Is Seidl's plan optimal for three electrons with a softened Coulomb repulsion?

On a continuous line, the unit cells from x = 0 to 11 have constant densities ρ = A 0.1, B 0.1, C 0.2, D 0.4, E 0.5, F 0.5, G 0.5, H 0.3, J 0.2, K 0.1, L 0.1. Pairs at distance d repel with w = 1/√(d² + 42.25). V is the least mean repulsion of any plan, a joint distribution of the 3 positions with density ρ.

Bounds on V are rounded outwards (lower ones down, upper ones up), and percentages come from the printed numbers. Numbers after “at least” are rounded down, and those after “within” up, as is the constant κ.

With ∫xρ = 16.3 and ∫x²ρ = 104.40, the mean d² of a pair is at most (104.40 − 265.69/3) ≈ 15.8, which would need a fixed centre of mass. As w is falling and convex in d², V ≥ 0.393.

The running totals of ρ are 0.1, 0.2, 0.4, 0.8, 1.3, 1.8, 2.3, 2.6, 2.8, 2.9, 3. Seidl's plan puts particles where they reach t, t + 1 and t + 2, for t uniform in (0, 1), moving linearly through
t | positions | repulsion, at the unrounded positions
0 | 0, 4.4, 6.4 | 0.384
0.1 | 1, 4.6, 6.6 | 0.398
0.2 | 2, 4.8, 6.8 | 0.412
0.3 | 2.5, 5, 7 | 0.417
0.4 | 3, 5.2, 7.33 | 0.420
0.6 | 3.5, 5.6, 8 | 0.417
0.8 | 4, 6, 9 | 0.409
0.9 | 4.2, 6.2, 10 | 0.395
1 | 4.4, 6.4, 11 | 0.381
Integrating over t gives V ≤ 0.40818631. The plan would be optimal if w were convex in d, but w is concave below d ≈ 4.60. The tangent at d = 8.27 stays under w down to 0, and using it on that stretch makes w convex and gives V ≥ 0.39016094. The two differ because neighbours come within 2.00.

A plan on cell centres becomes a continuous one, with the same distances, when all particles slide together across their cells. This one gives V ≤ 0.40503:
probability | cells | d | repulsion, rounded
0.1 | AGG | 6, 6, 0 | 0.11305 + 0.11305 + 0.15385 = 0.37995
0.1 | BGG | 5, 5, 0 | 0.12194 + 0.12194 + 0.15385 = 0.39773
0.2 | CFH | 3, 5, 2 | 0.13969 + 0.12194 + 0.14704 = 0.40867
0.1 | DEJ | 1, 5, 4 | 0.15206 + 0.12194 + 0.13102 = 0.40502
0.1 | DFG | 2, 3, 1 | 0.14704 + 0.13969 + 0.15206 = 0.43879
0.1 | DFH | 2, 4, 2 | 0.14704 + 0.13102 + 0.14704 = 0.42510
0.1 | DFJ | 2, 5, 3 | 0.14704 + 0.12194 + 0.13969 = 0.40867
0.1 | EEK | 0, 5, 5 | 0.15385 + 0.12194 + 0.12194 = 0.39773
0.1 | EEL | 0, 6, 6 | 0.15385 + 0.11305 + 0.11305 = 0.37995

For a lower bound, take any plan and round each coordinate up or down at random, independently and without bias, to a mesh of spacing h. That adds a variance of h²/6 on average, so if w″ ≤ κ the repulsion rises by at most κh²/6 for each pair, or κh²/2 in all. Here w″ peaks at d² = 63.375, and κ = 0.000737 suffices. Whatever the plan, each cell's weight goes equally to its ends, giving node occupations m. So for any potential u on the nodes, the rounded plan costs at least the mesh bound, Σmu + min(repulsion − Σu), minimized over all their configurations. For h = 1, with an optimal u rounded:
x = 0, 1, 2, 3, 4, 5, 6, 7, 8, 9, 10, 11: m = 0.05, 0.1, 0.15, 0.3, 0.45, 0.5, 0.5, 0.4, 0.25, 0.15, 0.1, 0.05; u = 0.0067, 0.02396, 0.04194, 0.05968, 0.07378, 0.08107, 0.07915, 0.069, 0.05298, 0.03524, 0.01726, 0
Rounded down, Σmu is 0.188094 and the minimum is 0.214930, with particles at 4, 4 and 9.

Finer meshes, with upper bounds from sliding plans across cells of side h (the best of which stands for V in gap/V), give
h | nodes | mesh bound | κh²/2, rounded up | V ≥ | V ≤ | gap/V | time
1 | 12 | 0.40302 | 0.00037 | 0.40265 | 0.40503 | 0.59% | 0.02 s
1/2 | 23 | 0.40382 | 0.00010 | 0.40372 | 0.40431 | 0.15% | 0.02 s
1/4 | 45 | 0.403993 | 0.000024 | 0.403969 | 0.404115 | 0.036% | 0.04 s
1/8 | 89 | 0.404042 | 0.000006 | 0.404036 | 0.404074 | 0.0094% | 0.1 s
1/16 | 177 | 0.4040542 | 0.0000015 | 0.4040527 | 0.4040621 | 0.0023% | 0.5 s
1/32 | 353 | 0.40405737 | 0.00000036 | 0.40405701 | 0.40405934 | 0.00058% | 3 s

In the finest mesh plan, particles can coincide, and the centre of mass has variance 0.34, against 0.93 in Seidl's. A particle's mean distance to its nearest neighbour, by its cell, is (uncertified)
cell | A | B | C | D | E | F | G | H | J | K | L
Seidl's plan | 4.00 | 3.20 | 2.50 | 2.10 | 2.00 | 2.09 | 2.00 | 2.20 | 2.70 | 3.40 | 4.20
mesh plan | 5.77 | 4.63 | 3.30 | 1.70 | 0.53 | 1.57 | 0.52 | 2.00 | 3.50 | 4.85 | 5.95

The best of these bounds are 0.40405701 ≤ V ≤ 0.40405934, so Seidl's plan is too high by at least 1.0%. Changing the range in w = 1/√(d² + s), and taking the better of the mesh h = 1/16 and the bounds from Seidl's plan:
s | V ≥ | V ≤ | Seidl's plan | which is
4 | 0.820681 | 0.820743 | 0.820743 | within 0.0076%, but not proved optimal
16 | 0.57516 | 0.57520 | 0.57984 | too high by at least 0.80%
110.25 | 0.269065 | 0.269069 | 0.270847 | too high by at least 0.66%
380.25 | 0.150874 | 0.150875 | 0.151312 | too high by at least 0.28%